Hydrogen in a hard sphere with a field gradient and a magnetic field

In atomic units and without spin, H = ½(p + A)² − 1/r − 20(2z² − x² − y²), with A = 2(−y, x, 0), in the continuum ball r < 1, with ψ = 0 at its wall. Enclose E, the lowest level with L_z = −2 and even parity in z. Levels are counted within that sector.

Bounds are rounded outwards (lower ones and floors down, upper ones up). Gaps come from the printed numbers.

Split off U = −20(2z² − x² − y²) + 2(x² + y²), which is at least −40 in the ball. The rest, including 2L_z, separates, and local energies bound its first levels:
level | orbital | at least | with U = −40
1 | 3d | 10.96 | −29.04
2 | 5g | 28.03 | −11.97
3 | 4d | 35.31 | −4.69
4 | 7i | 49.91 | 9.91
5 | 6g | 62.75 | 22.75
6 | 5d | 69.60 | 29.60

Try f = r²(1 − r)Y(2, −2), where Y(ℓ, m) are normalized spherical harmonics with Condon–Shortley signs.
  (2z² − x² − y²)Y(2, −2) = r²[−(4/7)Y(2, −2) + (2√3/7)Y(4, −2)], and ⟨r²⟩ = 28/55.
  (x² + y²)Y(2, −2) = r²[(6/7)Y(2, −2) − (2√3/21)Y(4, −2)], and ⟨r²⟩ = 28/55.
With ⟨½p²⟩ = 18 and ⟨1/r⟩ = 3/2, E ≤ 18 − 1.5 − 4 + 64/11 + 48/55 ≤ 19.20, and the variance is 206.8. Temple's bound E ≥ ⟨H⟩ − variance/(ρ − ⟨H⟩) needs a floor ρ under level 2 but above ⟨H⟩, and −11.97 is too low.

To raise it, replace U by sU − 40(1 − s), so that every level rises with s. A floor ρ for one level then stays valid at larger s. There, each negative root of (H − ρ)v = μ(H − ρ)²v in a basis gives a floor ρ + 1/μ for one of the levels below (Lehmann). With 56 polynomials, and each s chosen beforehand from their Ritz values:
s | floor used | new floors, from level 1 | seconds, given the matrices
0.15 | 29.60 for level 6 | −22.22, −6.25, 2.06, 15.34, 28.54 | 0.003
0.5 | 28.54 for level 5 | −6.64, 6.79, 17.84, 27.85 | 0.003
0.7 | 27.85 for level 4 | 1.99, 14.12, 26.85 | 0.003
1 | 26.85 for level 3 | 14.40, 25.11 | 0.003
With ρ = 25.11 as the floor for level 2, the single function f gives about 19.191 − 206.8/5.919, so E ≥ −16. Four orthogonal functions, each normalized, do better:
function | row of H | row of H² | coefficient
r²(1 − r)Y(2, −2) | 19.191, 9.297, −5.543, 0 | 575.13, 1043.52, −322.58, −166.66 | 20
r²(1 − r)(r − 7/10)Y(2, −2) | 9.297, 48.288, −3.438, −4.250 | 1043.52, 4226.40, −432.21, −748.51 | −5
r⁴(1 − r)Y(4, −2) | −5.543, −3.438, 31.839, 17.261 | −322.58, −432.21, 1985.24, 4135.70 | 4
r⁴(1 − r)(r − 11/14)Y(4, −2) | 0, −4.250, 17.261, 82.441 | −166.66, −748.51, 4135.70, 15260.85 | −1
That mixture has ⟨H⟩ ≈ 6686.117/442 ≈ 15.127, ⟨H²⟩ ≈ 105803.99/442 ≈ 239.38 and variance 10.6, so 14.0 ≤ E ≤ 15.2.

Lehmann's lower bound is Temple's for the best mixture. Here it and Ritz's upper bound use polynomials in r, x, y and z that vanish at the wall, and Δ ≈ 10.7 is the distance to level 2.
degree | functions | Lehmann from 25.11 | Ritz | gap/Δ | seconds, given the matrices
3 | 1 | −16 | 20 | 3.4 | 0.003
4 | 2 | 13.5 | 16.5 | 0.28 | 0.003
5 | 4 | 13.9 | 15.3 | 0.13 | 0.003
6 | 6 | 14.36 | 14.69 | 0.031 | 0.003
7 | 9 | 14.39 | 14.52 | 0.012 | 0.003
9 | 16 | 14.4057 | 14.4117 | 5.6e-4 | 0.003
11 | 25 | 14.40610 | 14.40657 | 4.4e-5 | 0.004
13 | 36 | 14.406430 | 14.406454 | 2.2e-6 | 0.004
16 | 56 | 14.406451927 | 14.406451965 | 3.6e-9 | 0.005
The first floor, −11.97, is below E itself.

The best function has ⟨2z² − x² − y²⟩ ≈ 0.0247 (f has −0.291) and ⟨x² + y²⟩ ≈ 0.287 (f has 0.436), and its largest weights are 0.81980 on Y(2, −2), 0.16958 on Y(4, −2), 0.01035 on Y(6, −2), 2.6e-4 on Y(8, −2) and 3.2e-6 on Y(10, −2) (uncertified).

Scaling the applied fields:
factor | steps in s | level 2's floor before | after | lower | upper
0.1 | 1 | 27.63 | 31.40 | 15.0549 | 15.0550
0.3 | 1 | 18.83 | 30.06 | 15.1757 | 15.1758
0.7 | 3 | 1.23 | 27.21 | 15.0577 | 15.0579
1 | 4 | −11.97 | 25.11 | 14.4064 | 14.4065
1.3 | 5 | −25.17 | 23.34 | 12.9518 | 12.9519